Stability against breakup of charges (−2, −2, +5, −1) of masses (3, 3, 1.5, 1) in a plane

Four point charges move in a continuous plane, with H = Σ pᵢ²/2mᵢ + Σᵢ<ⱼ qᵢqⱼ/rᵢⱼ and ħ = 1. Particles 1 to 4 have charges −2, −2, +5, −1 and masses 3, 3, 1.5, 1. E is the bottom of the spectrum, at zero total momentum, with identical particles symmetric in space. Labels such as 13 name groups of particles. Is there a bound state, and by how much?

All bounds are rounded outwards (lower ones down, upper ones up). Percentages come from the printed numbers and, except the first trial function's, are rounded down.

By the HVZ theorem the continuum starts at the lowest breakup into two fragments. A trial energy proves binding only against lower bounds on those. A fragment with no attraction counts as 0, and a pair with attraction −g/r and ν = 1/mᵢ + 1/mⱼ has −2g²/ν. Triples are bounded below by a verified local energy (Barta) or by their pairs. Upper bounds come from Gaussians or from their own breakups. Rounded outwards:
13, 23: g = 10, ν = 1, energy −200
34: g = 5, ν = 5/3, energy −30
123: [−333.00, −331.63], at least 65% below its pair 13
134, 234: [−216.00, −214.79], at least 7.3% below its pair 13

The breakups, up to symmetry, are:
fragments | their charges | energy
123 + 4 | +1, −1 | [−333.00, −331.63]
134 + 2 | +2, −2 | [−216.00, −214.79]
13 + 24 | +3, −3 | −200
12 + 34 | −4, +4 | −30
124 + 3 | −5, +5 | 0
The lowest is 123 + 4. If the lowest breakup has oppositely charged fragments, their 1/r tail binds them. Here every breakup is of that type. So the system is bound whatever a trial function gives.

A first trial function is exp(−Σ aᵢⱼrᵢⱼ²), with a₁₃ = a₂₃ = 120, a₃₄ = 0.60 and the rest zero. Its kinetic energy is Σaν ≈ (2 × 120 × 1 + 0.60 × 5/3) ≈ 241. Each ⟨1/r⟩ is √(2π/Ω), where Ω is the pair's resistance in a network of conductances aᵢⱼ: Ω₁₂ = 0.01667, Ω₁₃ = Ω₂₃ = 0.008333, Ω₁₄ = Ω₂₄ = 1.675, Ω₃₄ = 1.667. The potential energy is 4 × 19.41 − 20 × 27.46 + 4 × 1.937 − 5 × 1.941 ≈ −474. The total, about −233, is 30% short of −333.00.

Sums of such Gaussians, symmetrized and with every aᵢⱼ locally optimized as a random search adds terms, under a growing cap on their widths, give in ball arithmetic the upper bounds U. Margins are relative, and rounded down.
Gaussians | U | margin below −333.00 | below −331.63 (no proof) | seconds
1 | −278 | −16.6% | −16.2% | 0.03
3 | −326 | −2.11% | −1.70% | 0.09
8 | −332 | −0.301% | 0.111% | 0.3
20 | −333.44 | 0.132% | 0.545% | 1.3
60 | −333.76 | 0.228% | 0.642% | 3.4
200 | −333.78 | 0.234% | 0.648% | 13

U first passes −333.00 with 20 Gaussians. The system is bound, by at least 0.780. A separate splitting of H into triples gives E ≥ −337.8, so the binding energy is at most 6.17.

In the last trial state (⟨1/r⟩ is rounded so as to raise the energy, and ⟨r⟩ is uncertified):
pairs | qᵢqⱼ | ⟨1/r⟩ | ⟨r⟩ | ⟨r⟩ of the pair alone
12 | +4 | 23.090 | 0.0691 | –
13, 23 | −10 | 37.739 | 0.0533 | 0.0500
14, 24 | +2 | 4.0346 | 0.493 | –
34 | −5 | 4.2579 | 0.492 | 0.167